Contact forces on a line: energy bounds for ABCD with masses 4 : 2 : 3 : 2

Particles on a continuous line, at zero total momentum, have H = Σpᵢ²/2mᵢ − Σgᵢⱼ δ(xᵢ − xⱼ), with ħ = 1, masses m_A = 4, m_B = 2, m_C = 3 and m_D = 2, and couplings g_AB = 4, g_AC = 0, g_AD = 1, g_BC = 2, g_BD = 1 and g_CD = 1. Bound the bottom E of the spectrum of ABCD, and test its stability.

Bounds given as decimals are rounded outwards (lower ones down, upper ones up), and decimal values of ε down. Percentages come from the printed numbers.

Pairs. If the kinetic energy is shared out as Σaᵢⱼpᵢⱼ², with pᵢⱼ conjugate to xᵢ − xⱼ, each attractive pair contributes at least −g²/4a. With μ the reduced mass, the naive a = 1/(6μ) drops the pairs' overall motion, and Hall and Post's a = (mᵢ + mⱼ)/(2μΣm) does not. Their optimized version also mixes spectators' momenta into each pᵢⱼ (particles are numbered alphabetically). Percentages are gaps to the best upper bound, relative to its size.
The attractive pairs AB, AD, BC, BD and CD get a = (1/8, 1/8, 5/36, 1/6, 5/36) and E ≥ −32 − 2 − 36/5 − 3/2 − 9/5 = −89/2 (146%), or a = (9/44, 9/44, 25/132, 2/11, 25/132) and E ≥ −176/9 − 11/9 − 132/25 − 11/8 − 33/25 ≥ −28.76 (59%). With p₁₂ = (p₁ − p₂)/2 + (1/41)p₃ + (4/41)p₄, p₁₄ = (p₁ − p₄)/2 + (29/80)p₂ + (101/480)p₃, p₂₃ = (p₂ − p₃)/2 + (111/394)p₁ + (19/197)p₄, p₂₄ = (p₂ − p₄)/2 + (79/256)p₁ + (97/512)p₃ and p₃₄ = (p₃ − p₄)/2 + (47/588)p₁ + (59/588)p₂, the shares can be a = (0.3532, 0.1485, 0.2740, 0.1585, 0.1668), rounded down, and E ≥ −19.74 (8.9%).

Orderings. Cut space into the orderings of the particles, and split each contact's g into shares y and y′ for the two orderings that meet there. In one ordering, give the particles numbers u that step up by y from left to right. Completing the squares |∂ᵢΨ + 2mᵢuᵢΨ|², with Σmu shifted to 0, absorbs those shares and leaves the energy ε = −2[Σmu² − (Σmu)²/Σm], so E ≥ min ε. One choice is y = g/2. Another is Barta's, 2mᵢuᵢ = −∂ᵢ ln ψ for ψ = exp(−Σκᵢⱼ|xᵢ − xⱼ|) with κ = μg, and then ε is ψ's local energy. Mirror images are counted together.
Here κ = 16/3 (AB), 0 (AC), 4/3 (AD), 12/5 (BC), 1 (BD) and 6/5 (CD).
ordering | ε for y = g/2 | 2mu from ψ | its ε
ABCD | −509/11 | −20/3, 29/15, 6/5, 53/15 | −9.86
ABDC | −397/11 | −20/3, 29/15, 17/15, 18/5 | −8.98
ACBD | −93/11 | −20/3, −18/5, 101/15, 53/15 | −22.18
ACDB | −37/11 | −20/3, −18/5, 23/15, 131/15 | −27.38
ADBC | −157/11 | −20/3, −13/15, 59/15, 18/5 | −11.78
ADCB | −125/11 | −20/3, −13/15, −6/5, 131/15 | −25.06
BACD | −169/11 | −131/15, 4, 6/5, 53/15 | −24.43
BADC | −23 | −131/15, 4, 17/15, 18/5 | −23.55
BCAD | −53/11 | −131/15, 6/5, 4, 53/15 | −24.43
BDAC | −37/11 | −131/15, −23/15, 20/3, 18/5 | −27.38
CABD | −289/11 | −18/5, −20/3, 101/15, 53/15 | −22.18
CBAD | −493/11 | −18/5, −59/15, 4, 53/15 | −11.15
Halving is limited by ABCD, where u = (0, 2, 3, 7/2) and E ≥ −2[119/2 − 20²/11] = −509/11 (155%). Barta's choice is limited by ACDB, and gives E ≥ −27.38 (51%).

Best shares. Maximizing min ε, with y + y′ ≥ g at each contact, is a convex problem, whose solution is rounded here. The last column compares its multipliers with the orderings' probabilities in the best one-term trial state, each rounded so that they add up to 1.
ordering | y | ε | probability
ABCD | 1.74, −0.04, 0.54 | −18.51 | 0.097 / 0.114
ABDC | 1.83, −0.2, 0.46 | −18.60 | 0.077 / 0.096
ACBD | 0.14, 2.04, −0.5 | −18.37 | 0.074 / 0.066
ACDB | 0.12, 0.84, 1.5 | −18.56 | 0.039 / 0.031
ADBC | 0.74, 1.2, 0.12 | −18.50 | 0.056 / 0.065
ADCB | 0.57, 0.16, 1.88 | −18.46 | 0.047 / 0.036
BACD | 2.26, −0.17, 0.63 | −18.38 | 0.122 / 0.111
BADC | 2.17, 0.06, 0.37 | −18.40 | 0.097 / 0.094
BCAD | 2.11, 0.17, 0.43 | −18.49 | 0.088 / 0.076
BDAC | 1.52, 0.94, −0.12 | −18.51 | 0.063 / 0.055
CABD | −0.14, 2.19, −0.52 | −18.42 | 0.123 / 0.118
CBAD | −0.11, 1.81, 0.26 | −18.49 | 0.117 / 0.138
So E ≥ −18.60, and with six decimals in y, E ≥ −18.47 (1.9%, 0.09 s).

Upper bounds. The state exp(−Σ c × gap between neighbours) is continuous if each rate c depends only on the two groups that the gap separates, and an ordering then has weight Π1/c, as does its mirror image.
Barta's ψ has c = 20/3 (A|BCD), 131/15 (B|ACD), 18/5 (C|ABD), 53/15 (D|ABC), 71/15 (AB|CD), 154/15 (AC|BD) and 113/15 (AD|BC), and the weighted mean of its unrounded ε gives E ≤ −17.43. Rates (7.8, 8, 4.4, 3.7, 5.7, 9.8, 8.4) give −17.95, and a sum of six such terms gives −18.12 (7.3 s).

Result. The same method bounds the fragments, whose energies are the break-up thresholds. For the whole cluster, −18.47 ≤ E ≤ −18.12. The thresholds obey E(ABC) ≥ −14.15, E(ABD) ≥ −13.06, E(CD) + E(AB) ≥ −11.27 and E(BCD) ≥ −4.36, and the rest are no lower than the last, so ABCD is stable by at least 3.9.